Delsarte–Yudin bounds for 113 axes on ℝP³ with the exponential repulsion exp(−4r)

N = 113 undirected axes in ℝ⁴ act as classical particles. Two at an angle θ have the distance r = sin θ. (As unit quaternions they are orientations of a rigid body, and θ is half the rotation angle.) The energy E sums exp(−4r) over all 6328 pairs, and E₀ is its minimum.

Bounds are rounded outwards (lower ones down, upper ones up). Gaps come from the printed bounds, and shares of the gap are rounded so that they add up.

Write exp(−4r) as f(t), with t = cos²θ. The zonal polynomials of ℝP³ are P₁ = (4t − 1)/3, P₂ = (16t² − 12t + 1)/5, P₃ = (64t³ − 80t² + 24t − 1)/7, P₄ = (256t⁴ − 448t³ + 240t² − 40t + 1)/9, P₅ = (1024t⁵ − 2304t⁴ + 1792t³ − 560t² + 60t − 1)/11, … By the addition theorem, each structure factor S_k = 1 + (2/113) Σ_pairs P_k(t) is a sum of squares. For h = Σ c_k P_k,
E = 6384.5 c₀ − 56.5 h(1) + Σ_pairs (f − h) + 56.5 Σ_(k≥1) c_k S_k,
so E₀ ≥ 6384.5 c₀ − 56.5 h(1) if h ≤ f and c₁, c₂, … ≥ 0.

Where should h touch f? The uniform moments are ⟨t^j⟩ = 1/4, 1/8, 5/64, 7/128, 21/512, 33/1024, 429/16384, … If S₁ to S_m vanished, a particle's 112 partners would have Σ t^j = 113⟨t^j⟩ − 1 = 109/4, 105/8, 501/64, 663/128, 1861/512, 2705/1024, 32093/16384, … up to j = m. Rule m, the Gauss or Radau quadrature for these sums, puts w partners at each root t of a polynomial. As f's derivatives are nonnegative, its Hermite interpolant there is an h ≤ f. Each has c_k ≥ 0, and proves E₀ ≥ 56.5 Σ w f. The last column is the rule's own 1 + Σ w P_(m+1)(t), which no real configuration can make negative. All entries are calculated from the unrounded t and w.
m | polynomial | t (w) | f(t) | lower bound | S_(m+1)
1 | 448t − 109 | 0.243 (112) | 0.03082 | 195.0 | −21
2 | t(218t − 105) | 0 (55.42), 0.482 (56.58) | 0.01832, 0.05614 | 236.8 | −14
3 | 1648t² − 1176t + 93 | 0.091 (79.87), 0.623 (32.13) | 0.02205, 0.08578 | 255.2 | −9.5
4 | t(496t² − 464t + 81) | 0 (36.27), 0.232 (55.21), 0.703 (20.52) | 0.01832, 0.03005, 0.1132 | 262.45 | −6.3
5 | 4992t³ − 5680t² + 1536t − 57 | 0.044 (58.06), 0.348 (39.04), 0.746 (14.89) | 0.02002, 0.03957, 0.1331 | 264.933 | −3.2
6 | t(912t³ − 1176t² + 410t − 33) | 0 (24.83), 0.115 (44.32), 0.413 (30.08), 0.762 (12.78) | 0.01832, 0.02322, 0.04665, 0.1418 | 265.497 | 0.93
At m = 7, 7424t⁴ − 8960t³ + 2640t² − 80t − 7 has a root outside (0, 1). Rule 6 has S₈ = 7.8, S₉ = −4.6, S₁₀ = 1.3, S₁₁ = 0.91, S₁₂ = 1.1.

For an explicit h of degree 4, round the nodes to 0, 0.2, 0.2, 0.7, 0.7 (doubled where h is tangent). Calculated unrounded and shown to 6 decimals, f's divided differences are
order 0: 0.018316, 0.02794, 0.02794, 0.111817, 0.111817
order 1: 0.04812, 0.062475, 0.167755, 0.408299
order 2: 0.071775, 0.21056, 0.481087
order 3: 0.198265, 0.541054
order 4: 0.489698
h = 0.018316 + 0.04812t + 0.071775t(t − 0.2) + 0.198265t(t − 0.2)² + 0.489698t(t − 0.2)²(t − 0.7)
= 0.018316 + 0.027984t + 0.149172t² − 0.340403t³ + 0.489698t⁴
= 0.044145 + 0.121972 P₁ + 0.104935 P₂ + 0.0565 P₃ + 0.017216 P₄.
Here f − h = t(t − 0.2)²(t − 0.7)² f⁽⁵⁾(ξ)/120 ≥ 0, h(1) = 0.34477 and E₀ ≥ 262.3.

Rule 6 violates S₉ ≥ 0. Linear programs go further, with h ≤ f proved in interval arithmetic.
degree | k > 6 held at S_k ≈ 0 | nearest shells t (w) with w ≥ 0.01, uncertified | lower bound | next S_k ≤ −0.002 (k ≤ 22) | seconds
9 | 9 | 0.146 (36.46), 0.426 (27.83), 0.763 (12.51) | 265.538 | S₁₀ = −3.5 | 0.05
10 | 9, 10 | 0.223 (22.39), 0.448 (23.5), 0.766 (12.17) | 265.578 | S₁₁ = −2.1 | 0.05
11 | 9, 10, 11 | 0.294 (18.64), 0.47 (18.52), 0.767 (11.94) | 265.599 | S₁₄ = −1.7 | 0.06
14 | 9, 10, 11, 14 | 0.304 (18.3), 0.473 (17.83), 0.767 (11.92) | 265.600 | S₁₇ = −1.4 | 0.09
22 | 9, 10, 11, 14, 17, 18 | 0.308 (17.94), 0.474 (17.55), 0.767 (11.91) | 265.601 | – | 0.1

The best of 1000 numerical descents has, numerically, 113 inequivalent sites, with t from 0 to 0.837. Its verified energy gives 265.601 ≤ E₀ ≤ 265.748. Random positions average 295.20, so the correlation energy (the amount that the upper bound saves) is 29.45. Relative to the correlation energy, the gap is 240% at degree 1, 98% at 2, 36% at 3, 11% at 4, 2.8% at 5, 0.85% at 6, 0.71% at 9, 0.58% at 10, 0.51% at 11, 0.50% at 14 and 0.50% at 22.

Of the remaining gap of 0.147, Σ (f − h) supplies 56.5% (all shares are uncertified, and from unrounded values). Here the trial's pairs are assigned to the relaxed optimum's nearest shell in t:
r | partners, relaxed | partners, trial | share of gap
0.483 | 11.9 | 12.48 | 50.0%
0.725 | 17.6 | 16.73 | 5.8%
0.832 | 17.9 | 18.46 | 0.6%
0.931 | 20.7 | 16.71 | 0.1%
0.958 | 14.0 | 17.54 | under 0.1%
0.992 | 21.4 | 17.79 | under 0.1%
1.000 | 8.42 | 12.3 | under 0.1%
The S_k supply 43.5%, with 7.1% from those that the next table leaves out. Forbidding P_k at degree 22 adds the last column to the relative gap. A 0 means zero within the solvers' tolerance.
k | c_k | relaxed S_k | trial S_k | share of gap | loss
1 | 0.131 | 0 | 1.5×10⁻⁵ | 0.1% | 450%
2 | 0.123 | 0 | 0.00038 | 1.8% | 205%
4 | 0.0420 | 0 | 0.0023 | 3.7% | 30%
5 | 0.0168 | 0 | 0.012 | 8.0% | 10%
6 | 0.00409 | 0 | 0.058 | 9.2% | 1.7%
7 | 0 | 2.2 | 2.7 | 0% | 0
8 | 0 | 3.7 | 2.6 | 0% | 0
9 | 0.000662 | 0 | 0.26 | 6.7% | 0.27%
10 | 0.000651 | 0 | 0.28 | 6.9% | 0.20%

No slack term can exceed the gap, so a ground state has every r ≥ 0.15 (by interval bounds on the last f − h; the trial's least is 0.404) and S₁ ≤ 0.147/(56.5c₁) ≤ 0.020.